Three lower bounds compared for a well between two plateaus

(a) A particle on the line has H = −d²/dx² + V with V = 8 tanh⁴x + 2 tanh³x (ħ²/2m = 1). E₀ is its lowest energy. Bound E₀ by a solvable potential, by a factorization and by Temple's inequality.
(b) As in (a), with V = 20 tanh⁴x + 2 tanh³x.

Bounds are rounded outwards (lower ones down, upper ones up). Gaps, percentages and ratios of misses come from the rounded numbers as printed.

(a) Put t = tanh x ∈ (−1, 1), so that t′ = 1 − t² and V = 8t⁴ + 2t³, which tends to 6 on the left and 10 on the right.

The Rosen–Morse potential V₀ = 15t²/4 + 3t/8 has levels eₙ = 15/4 − (3/2 − n)² − (9/256)/(3/2 − n)² while 3/2 − n > √3/4, and a continuum from 27/8. Since
  V − V₀ + 8/15 = 8t⁴ + 2t³ − 15t²/4 − 3t/8 + 8/15 = 8(t² + t/8 − 1/4)² + (1/8)(t + 1/2)² + 1/480 ≥ 0
min–max gives E₀ ≥ 95/64 − 8/15 = 913/960.

For real W(x), integrating ‖ψ′ + Wψ‖² by parts gives H = A†A + U, with A = d/dx + W and U = V + W′ − W². As A†A ≥ 0, E₀ ≥ inf U, and a number lies under U if the difference can be written with no negative term. With W = bt³ + at, U = −b²t⁶ + (−2ab − 3b + 8)t⁴ + 2t³ + (−a² − a + 3b)t² + a, and inf U is largest near a = 1.19 and b = 1.01. For W = t³ + 7t/6,
  W′ = −3t⁴ + 11t²/6 + 7/6 and W² = t⁶ + 7t⁴/3 + 49t²/36
  U = −t⁶ + 8t⁴/3 + 2t³ + 17t²/36 + 7/6
  U − 7/6 = −t⁶ + 8t⁴/3 + 2t³ + 17t²/36 = t²(t + 1/3)²[(t + 1)(5/3 − t) + 74/261] + (100/261)t²(t + 49/60)² ≥ 0
so E₀ ≥ 7/6 > 1.166.

Let E₁ be the bottom of the rest of the spectrum. The Rosen–Morse potential V₀ = 35t²/4 + 5t/4 has levels eₙ = 35/4 − (5/2 − n)² − (25/64)/(5/2 − n)² while 5/2 − n > √10/4, and a continuum from 15/2. Since
  V − V₀ + 8/3 = 8t⁴ + 2t³ − 35t²/4 − 5t/4 + 8/3 = 8(t² + t/8 − 11/20)² + (1 − t)(3t/40 + 9/40) + 13/600 ≥ 0
min–max gives E₁ ≥ 911/144 − 8/3 = 527/144 > 18/5. If E₁ ≥ ρ, then (H − E₀)(H − ρ) ≥ 0, so a state of mean energy η < ρ and variance σ² gives Temple's bounds η − σ²/(ρ − η) ≤ E₀ ≤ η.

For ψ = φ = e^(−x/4) sech²x, (H − 31/16)ψ = (8t⁴ + 2t³ − 6t² − t)φ. Averaging over the normalized φ², (n + 4)⟨tⁿ⁺¹⟩ = n⟨tⁿ⁻¹⟩ − (1/2)⟨tⁿ⟩, so ⟨t⟩ = −1/8, ⟨t²⟩ = 17/80, ⟨t³⟩ = −19/320, ⟨t⁴⟩ = 61/640, ⟨t⁵⟩ = −73/2048, ⟨t⁶⟩ = 225/4096, ⟨t⁷⟩ = −1977/81920 and ⟨t⁸⟩ = 5907/163840. Then
  (ψ, (H − 31/16)ψ) = ⟨8t⁴ + 2t³ − 6t² − t⟩ = 61/80 − 19/160 − 51/40 + 1/8 = −81/160
  ‖(H − 31/16)ψ‖² = ⟨64t⁸ + 32t⁷ − 92t⁶ − 40t⁵ + 32t⁴ + 12t³ + t²⟩ = 5907/2560 − 1977/2560 − 5175/1024 + 365/256 + 61/20 − 57/80 + 17/80 = 2341/5120
so η = 31/16 − 81/160 = 229/160 and σ² = 2341/5120 − (81/160)² = 643/3200. Thus E₀ ≥ 229/160 − (643/3200)/(18/5 − 229/160) = 74319/55520 > 1.338.

So 1.338 ≤ E₀ ≤ 1.432, a gap of 6.6% of the zero-point energy (1.42). Numerically (uncertified) E₀ ≈ 1.4169. On the same scale the lower bounds 0.951, 1.166 and 1.338 miss it by 33%, 18% and 5.6%, and the upper by 1.1%. Here Temple's inequality comes 0.2509/0.0789 ≈ 3.2 times closer than the factorization.

(b) Put t = tanh x ∈ (−1, 1), so that t′ = 1 − t² and V = 20t⁴ + 2t³, which tends to 18 on the left and 22 on the right.

The Rosen–Morse potential V₀ = 70t²/9 + 7t/18 has levels eₙ = 70/9 − (7/3 − n)² − (49/1296)/(7/3 − n)² while 7/3 − n > √7/6, and a continuum from 133/18. Since
  V − V₀ + 5/6 = 20t⁴ + 2t³ − 70t²/9 − 7t/18 + 5/6 = 20(t² + t/20 − 1/5)² + 31t²/180 + (t/90 + 1/30) ≥ 0
min–max gives E₀ ≥ 335/144 − 5/6 = 215/144.

With W = bt³ + at, U = −b²t⁶ + (−2ab − 3b + 20)t⁴ + 2t³ + (−a² − a + 3b)t² + a, and inf U is largest near a = 2.04 and b = 1.96. For W = 15t³/8 + 2t,
  W′ = −45t⁴/8 + 29t²/8 + 2 and W² = 225t⁶/64 + 15t⁴/2 + 4t²
  U = −225t⁶/64 + 55t⁴/8 + 2t³ − 3t²/8 + 2
  U − 565/288 = (t + 1/3)²[(t − 1/6)²[(t + 1)(75/16 − 225t/64) + 385/256] + (1583/9216 − t/32)] + 13t²/576 ≥ 0
so E₀ ≥ 565/288 > 1.961.

The Rosen–Morse potential V₀ = 63t²/4 + 7t/6 has levels eₙ = 63/4 − (7/2 − n)² − (49/144)/(7/2 − n)² while 7/2 − n > √21/6, and a continuum from 175/12. Since
  V − V₀ + 27/8 = 20t⁴ + 2t³ − 63t²/4 − 7t/6 + 27/8 = 20(t² + t/20 − 2/5)² + (1/5)(t − 11/12)² + 1/144 ≥ 0
min–max gives E₁ ≥ 8501/900 − 27/8 = 10927/1800 > 6.

For ψ = φ = sech³x, (H − 3)ψ = (20t⁴ + 2t³ − 12t²)φ. Averaging over the normalized φ², (n + 6)⟨tⁿ⁺¹⟩ = n⟨tⁿ⁻¹⟩, so ⟨t²⟩ = 1/7, ⟨t³⟩ = 0, ⟨t⁴⟩ = 1/21, ⟨t⁵⟩ = 0, ⟨t⁶⟩ = 5/231, ⟨t⁷⟩ = 0 and ⟨t⁸⟩ = 5/429. Then
  (ψ, (H − 3)ψ) = ⟨20t⁴ + 2t³ − 12t²⟩ = 20/21 − 12/7 = −16/21
  ‖(H − 3)ψ‖² = ⟨400t⁸ + 80t⁷ − 476t⁶ − 48t⁵ + 144t⁴⟩ = 2000/429 − 340/33 + 48/7 = 332/273
so η = 3 − 16/21 = 47/21 and σ² = 332/273 − (16/21)² = 3644/5733. Thus E₀ ≥ 47/21 − (3644/5733)/(6 − 47/21) = 2125/1027 > 2.069.

So 2.069 ≤ E₀ ≤ 2.239, a gap of 7.7% of the zero-point energy (2.20). Numerically (uncertified) E₀ ≈ 2.1987. On the same scale the lower bounds 1.493, 1.961 and 2.069 miss it by 32%, 11% and 5.9%, and the upper by 1.8%. Here Temple's inequality comes 0.2377/0.1297 ≈ 1.8 times closer than the factorization.